Where Temple's bound loses for ¹A₁, ³B₂ and ³A₁ in BeH₂⁴⁺ (isosceles triangle with apex angle 120°, R = 0.8 bohr)

Two electrons move in the continuum around fixed nuclei: H(1) and H(2) are each a distance R from Be, at an angle of 120°, where R = 0.8. In atomic units Ĥ = h₁ + h₂ + 1/r₁₂, with h = −∇²/2 − 1/r_H(1) − 4/r_Be − 1/r_H(2). Energies omit the nuclear repulsion, 2·4/0.8 + 1/1.386 ≈ 10.722. The point group is C2v, with H(1) at (0, 0.69, −0.27), Be at (0, 0, 0.13) and H(2) at (0, −0.69, −0.27). In each of the sectors ¹A₁ (totally symmetric), ³B₂ (transforming like y) and ³A₁, the levels are E₀ ≤ E₁ ≤ …, with each multiplet counted once. How is a trial function's residual spread over kinetic energy, and what does weighting it gain?

Bounds are rounded outwards (lower ones and ρ down, upper ones up), and gaps and percentages come from the printed numbers. Gaps, w and w·m are rounded up, and shares of ‖r‖² down.

Certified lower bounds on the levels of h include −10.512 (1a₁), −4.384 (1b₂), −4.152 (2a₁), −3.421 (3a₁), −2.115 (4a₁), −2.060 (2b₂) and −1.920 (3b₂). Their sums bound the levels of Ĥ, as the repulsion is positive. Bazley's projection, 1/r₁₂ ≥ (Q r₁₂ Q)⁻¹ with Q spanned by the pairs of 43 orbitals, restores part of it:

sector | some low configurations without repulsion | Bazley's E₀ ≥ | Bazley's E₁ ≥
¹A₁ | (1a₁)² −21.024, 1a₁ 2a₁ −14.664, 1a₁ 3a₁ −13.933 | −18.818 | −13.500
³B₂ | 1a₁ 1b₂ −14.896, 1a₁ 2b₂ −12.572, 1a₁ 3b₂ −12.432 | −13.857 | −11.957
³A₁ | 1a₁ 2a₁ −14.664, 1a₁ 3a₁ −13.933, 1a₁ 4a₁ −12.627 | −13.685 | −13.060

For a normalized ψ of K symmetrized correlated Gaussians, λ = ⟨Ĥ⟩ is an upper bound and r = (Ĥ − λ)ψ is the residual. If λ < ρ ≤ E₁, then (Ĥ − E₀)(Ĥ − ρ) ≥ 0, which gives Temple's E₀ ≥ λ − ‖r‖²/(ρ − λ). Even with half its kinetic energy, h is certified to stay above −19.1. So with T the electrons' kinetic energy and any s > 0, Ĥ + c ≥ (T + s)/2 for c = 38.2 + s/2. Dividing the product by Ĥ + c discounts the residual's short wavelengths, and gives the weighted bound E₀ ≥ λ − μ(ρ + c)/(ρ − λ) for a certified μ ≥ 2⟨r|(T + s)⁻¹|r⟩. Both norms are rounded up far enough to cover the rounding of λ.

Both norms come from m(t) = ⟨r|exp(−tT)|r⟩, in which kinetic energies above about 1/t are damped: ‖r‖² = m(0), and μ must be at least 2∫exp(−st)m(t)dt over t > 0. That integrand is convex, so trapezoids overestimate it, and any μ ≥ Σ w·m will do. The weight w is exp(−st) times the lengths of the intervals beside t, with 2/s for the unbounded one. Each sector's first table has m for several bases, and that sum for the largest, all rounded up. Its second compares some smaller bases' gaps with their error, estimated by the height δ of their λ above the best one.

¹A₁ has ρ = −13.5, s = 10 and c = 43.2:

t | m, K = 8 | m, K = 32 | m, K = 128 | w | w·m
0 | 40.8 | 8.37 | 1.21 | 2.00×10⁻⁷ | 2.42×10⁻⁷
2×10⁻⁷ | not computed | not computed | 0.123 | 1.00×10⁻⁶ | 1.23×10⁻⁷
1×10⁻⁶ | not computed | not computed | 0.0322 | 4.80×10⁻⁶ | 1.55×10⁻⁷
5×10⁻⁶ | not computed | 1.72 | 0.0101 | 1.90×10⁻⁵ | 1.92×10⁻⁷
2×10⁻⁵ | not computed | 0.599 | 0.00353 | 9.50×10⁻⁵ | 3.36×10⁻⁷
0.0001 | 10.8 | 0.194 | 0.00112 | 0.000480 | 5.38×10⁻⁷
0.0005 | 3.46 | 0.0537 | 0.000339 | 0.00190 | 6.45×10⁻⁷
0.002 | 1.28 | 0.0136 | 0.000113 | 0.00932 | 1.06×10⁻⁶
0.01 | 0.239 | 0.00263 | 2.26×10⁻⁵ | 0.0435 | 9.84×10⁻⁷
0.05 | 0.0362 | 0.000446 | 2.30×10⁻⁶ | 0.116 | 2.67×10⁻⁷
0.2 | 0.00600 | 4.95×10⁻⁵ | 2.13×10⁻⁷ | 0.0474 | 1.01×10⁻⁸

The sum is at most 4.56×10⁻⁶. With μ = 4.56×10⁻⁶ and λ = −18.6648033 the gap is 4.56×10⁻⁶·29.7/5.1648033 ≤ 0.0000263, against Temple's 1.21/5.1648033 ≤ 0.235. So E₀ ∈ [−18.6648296, −18.6648033].

K | λ | δ | ‖r‖² | μ | Temple gap/δ | weighted gap/δ
2 | −18.326 | 0.339 | 120 | 0.712 | 73 | 13
4 | −18.575 | 0.0898 | 74.6 | 0.192 | 164 | 13
8 | −18.647 | 0.0178 | 40.8 | 0.0427 | 445 | 14
16 | −18.6620 | 0.00280 | 18.4 | 0.00665 | 1273 | 14
32 | −18.66456 | 0.000243 | 8.37 | 0.000622 | 6669 | 15

³B₂ has ρ = −11.957, s = 10 and c = 43.2:

t | m, K = 16 | m, K = 64 | m, K = 256 | w | w·m
0 | 15.6 | 2.65 | 0.846 | 2.00×10⁻⁷ | 1.70×10⁻⁷
2×10⁻⁷ | not computed | not computed | 0.114 | 1.00×10⁻⁶ | 1.14×10⁻⁷
1×10⁻⁶ | not computed | not computed | 0.0183 | 4.80×10⁻⁶ | 8.79×10⁻⁸
5×10⁻⁶ | not computed | 0.193 | 0.00439 | 1.90×10⁻⁵ | 8.35×10⁻⁸
2×10⁻⁵ | not computed | 0.0827 | 0.00168 | 9.50×10⁻⁵ | 1.60×10⁻⁷
0.0001 | 1.83 | 0.0318 | 0.000646 | 0.000480 | 3.11×10⁻⁷
0.0005 | 0.521 | 0.0104 | 0.000233 | 0.00190 | 4.43×10⁻⁷
0.002 | 0.226 | 0.00363 | 8.47×10⁻⁵ | 0.00932 | 7.90×10⁻⁷
0.01 | 0.0771 | 0.000910 | 2.15×10⁻⁵ | 0.0435 | 9.36×10⁻⁷
0.05 | 0.0173 | 0.000144 | 2.76×10⁻⁶ | 0.116 | 3.21×10⁻⁷
0.2 | 0.00192 | 1.23×10⁻⁵ | 2.57×10⁻⁷ | 0.0474 | 1.22×10⁻⁸

The sum is at most 3.43×10⁻⁶. With μ = 3.43×10⁻⁶ and λ = −13.8425426 the gap is 3.43×10⁻⁶·31.243/1.8855426 ≤ 0.0000569, against Temple's 0.846/1.8855426 ≤ 0.449. So E₀ ∈ [−13.8425995, −13.8425426].

K | λ | δ | ‖r‖² | μ | Temple gap/δ | weighted gap/δ
1 | −12.568 | 1.27 | 71.2 | 1.85 | 92 | 74
2 | −13.482 | 0.361 | 71.8 | 0.579 | 130 | 33
4 | −13.733 | 0.110 | 49.7 | 0.189 | 254 | 30
8 | −13.813 | 0.0295 | 31.4 | 0.0587 | 573 | 33

³A₁ has ρ = −13.06, s = 10 and c = 43.2:

t | m, K = 16 | m, K = 64 | m, K = 256 | w | w·m
0 | 21.9 | 5.01 | 1.41 | 1.00×10⁻⁶ | 1.41×10⁻⁶
1×10⁻⁶ | not computed | not computed | 0.0811 | 5.00×10⁻⁶ | 4.06×10⁻⁷
5×10⁻⁶ | not computed | 0.852 | 0.0186 | 1.90×10⁻⁵ | 3.54×10⁻⁷
2×10⁻⁵ | not computed | 0.268 | 0.00633 | 9.50×10⁻⁵ | 6.02×10⁻⁷
0.0001 | 4.71 | 0.0957 | 0.00205 | 0.000480 | 9.84×10⁻⁷
0.0005 | 1.65 | 0.0304 | 0.000722 | 0.00190 | 1.38×10⁻⁶
0.002 | 0.613 | 0.00995 | 0.000263 | 0.00932 | 2.46×10⁻⁶
0.01 | 0.202 | 0.00248 | 5.91×10⁻⁵ | 0.0435 | 2.58×10⁻⁶
0.05 | 0.0424 | 0.000364 | 7.85×10⁻⁶ | 0.116 | 9.11×10⁻⁷
0.2 | 0.00626 | 3.52×10⁻⁵ | 9.07×10⁻⁷ | 0.0474 | 4.30×10⁻⁸

The sum is at most 1.12×10⁻⁵. With μ = 1.12×10⁻⁵ and λ = −13.671551 the gap is 1.12×10⁻⁵·30.14/0.611551 ≤ 0.000552, against Temple's 1.41/0.611551 ≤ 2.31. So E₀ ∈ [−13.672103, −13.671551].

K | λ | δ | ‖r‖² | μ | Temple gap/δ | weighted gap/δ
2 | −13.214 | 0.458 | 82.8 | 0.598 | 1174 | 256
4 | −13.469 | 0.203 | 57.0 | 0.222 | 687 | 81
8 | −13.614 | 0.0576 | 36.9 | 0.0902 | 1156 | 85
16 | −13.657 | 0.0146 | 21.9 | 0.0273 | 2513 | 94

At most 2.72 m(t) of ‖r‖² can lie at kinetic energies T < 1/t, so the rest lies higher. That share is shown for the largest basis, using a lower bound on its ‖r‖². The table also gives the factors by which the error and the two norms fall as K grows, and the enclosure's width relative to the ionization energy (the ion's ground energy, from a separate trial function, less this level's upper bound: −10.510 + 18.664 = 8.154 for ¹A₁, −10.510 + 13.842 = 3.332 for ³B₂, −10.510 + 13.671 = 3.161 for ³A₁).

sector | share of ‖r‖² | K | δ falls by | μ by | ‖r‖² by | width | seconds for the largest basis
¹A₁ | 1 − 2.72·0.123/1.20 ≥ 72% at T > 5000000 | 8 → 32 | 73 | 69 | 4.9 | 0.00032% | 22
³B₂ | 1 − 2.72·0.0183/0.843 ≥ 94% at T > 1000000 | 2 → 8 | 12 | 9.9 | 2.3 | 0.0017% | 72
³A₁ | 1 − 2.72·0.0811/1.40 ≥ 84% at T > 1000000 | 4 → 16 | 14 | 8.1 | 2.6 | 0.017% | 57